Two-sided bounds on the π ionization energies of 1,2-benzisoxazole

1,2-Benzisoxazole, C₇H₅NO, has the SMILES c1ccc2oncc2c1, whose order numbers its heavy atoms. It is held planar, with these (y, z) in Å: C1 (−0.49, −1.73), C2 (0.92, −1.65), C3 (1.59, −0.43), C4 (0.78, 0.71), O5 (1.19, 2.00), N6 (0.05, 2.83), C7 (−0.99, 2.04), C8 (−0.62, 0.65), C9 (−1.28, −0.59). Hydrogens lie on the outer bisectors, with C–H = 1.09 Å. Ĥ is the Coulomb Hamiltonian of 8 of its 10 valence π electrons (54 electrons in all are frozen) in 8 orbitals: π₂² π₃² π₄² π₅² of Hartree–Fock (RHF) in 6-31G, and the 4 virtual π combinations closest to the STO-3G space. Its rounded integrals define a finite-basis problem, not the continuum one. Energies are in eV, with totals counted from E(RHF) = −397.068 Eh. The Fock levels are π₂ −13.88 (19% each on C1 and C9), π₃ −12.35 (35% on C7), π₄ −9.48, π₅ −9.34 (26% on C3), π₆ 4.00 (23% on N6), π₇ 5.87 (32% on C4), π₈ 7.59 (31% on C7) and π₉ 12.02 (20% on C8). Percentages are uncertified weights of orbitals on atoms and, below, of vectors in excitations i → a of the RHF determinant (only the largest are listed).

ψ is the lowest of 1764 ¹A′ states (in Cs). Bound the vertical ionization energies I₁ ≤ I₂ ≤ …, counted within each symmetry, to ²A″ states of C₇H₅NO⁺ in the same orbitals, with trial spaces of up to n + 1 holes and n particles (1h, 2h1p, …) and sharp floors under higher levels. Bounds are rounded outwards. Widths are taken from the printed bounds; other table entries, intermediate steps and diagnostics use unrounded values.

As exceptions, the intervals for I + ε and comparisons between bounds come from the printed numbers. In the tables, the Ritz value θ₁ is an upper bound, and so is rounded up.

A converged Temple bound fixes ψ's energy at −2.4627. Counted from there, Ritz values θ_j are upper bounds on I_j. Let W be the Gram matrix of their residuals, with W₁₁ = σ₁². Let β_m be level m + 1, rounded down after an untimed diagonalization and proved by a Cholesky factorization, so that I_(m+1) ≥ β_m. If θ_m < β_m, the eigenvalues of the m×m matrix θ_j δ_jk − W_jk/√((β_m − θ_j)(β_m − θ_k)) are lower bounds on I₁ to I_m (Lehmann; Temple for m = 1).

²A″ has 2352 states, beginning with 85% π₅ hole, 85% π₄ hole, 76% π₃ hole and 68% π₂ hole, and β₁ = 9.49, β₂ = 11.95 and β₃ = 12.70. The bare π₅ hole has θ = 9.339 + 2.463, and 23% of its variance is from 2h1p terms; its largest part is 7.5% π₃ π₄ π₅ → π₆ π₈. At 5h4p, θ₁ = 9.381, θ₂ = 9.501, W₁₁ = 0.1455, W₂₂ = 0.1452 and |W₁₂| = 0.008014. Temple gives I₁ ≥ 9.381 − 0.1455/(9.49 − 9.381) ≈ 8.04. For m = 2 the diagonal is 9.381 − 0.1455/2.569 = 9.32 and 9.501 − 0.1452/2.449 = 9.44, and the coupling 0.008014/√(2.569×2.449) = 0.00320, so I₁ ≥ 9.32 and I₂ ≥ 9.44.
space | size | ms | θ₁ | σ₁ | I₁ ≥ (m = 1) | I₁ ≥ (m = 2) | I₁ ≥ (m = 3) | I₂ without β₁ | I₃ without β₂
1h | 4 | 11 | 11.81 | 6.91 | – | −7471 | – | [−310.23, 11.95] | ≤ 14.82
2h1p | 68 | 10 | 11.00 | 5.97 | – | −33.67 | – | [−26.41, 11.14] | ≤ 13.68
3h2p | 412 | 18 | 9.54 | 2.40 | – | 7.08 | −2.13 | [7.69, 9.66] | [7.77, 12.19]
4h3p | 1176 | 160 | 9.45 | 1.65 | −48.24 | 8.31 | 7.87 | [8.58, 9.56] | [8.77, 12.03]
5h4p | 1940 | 640 | 9.381 | 0.381 | 8.048 | 9.324 | 9.336 | [9.455, 9.502] | [11.72, 11.96]
6h5p | 2284 | 1000 | 9.379 | 0.190 | 9.054 | 9.364 | 9.368 | [9.488, 9.500] | [11.905, 11.954]
At 4h3p, m = 2 is 51 times as tight as Temple.

The best bounds, including those from β, compare with Koopmans' theorem (ε is the Fock level, as rounded) as follows, for the distinct tabulated levels enclosed to within 2 eV:
state | largest part | I | width/I | Koopmans' −ε | I + ε
1 ²A″ | 85% π₅ hole | [9.368, 9.379] | 0.12% | 9.34 | [0.028, 0.039]
2 ²A″ | 85% π₄ hole | [9.49, 9.500] | 0.11% | 9.48 | [0.010, 0.020]
3 ²A″ | 76% π₃ hole | [11.95, 11.954] | 0.033% | 12.35 | [−0.400, −0.396]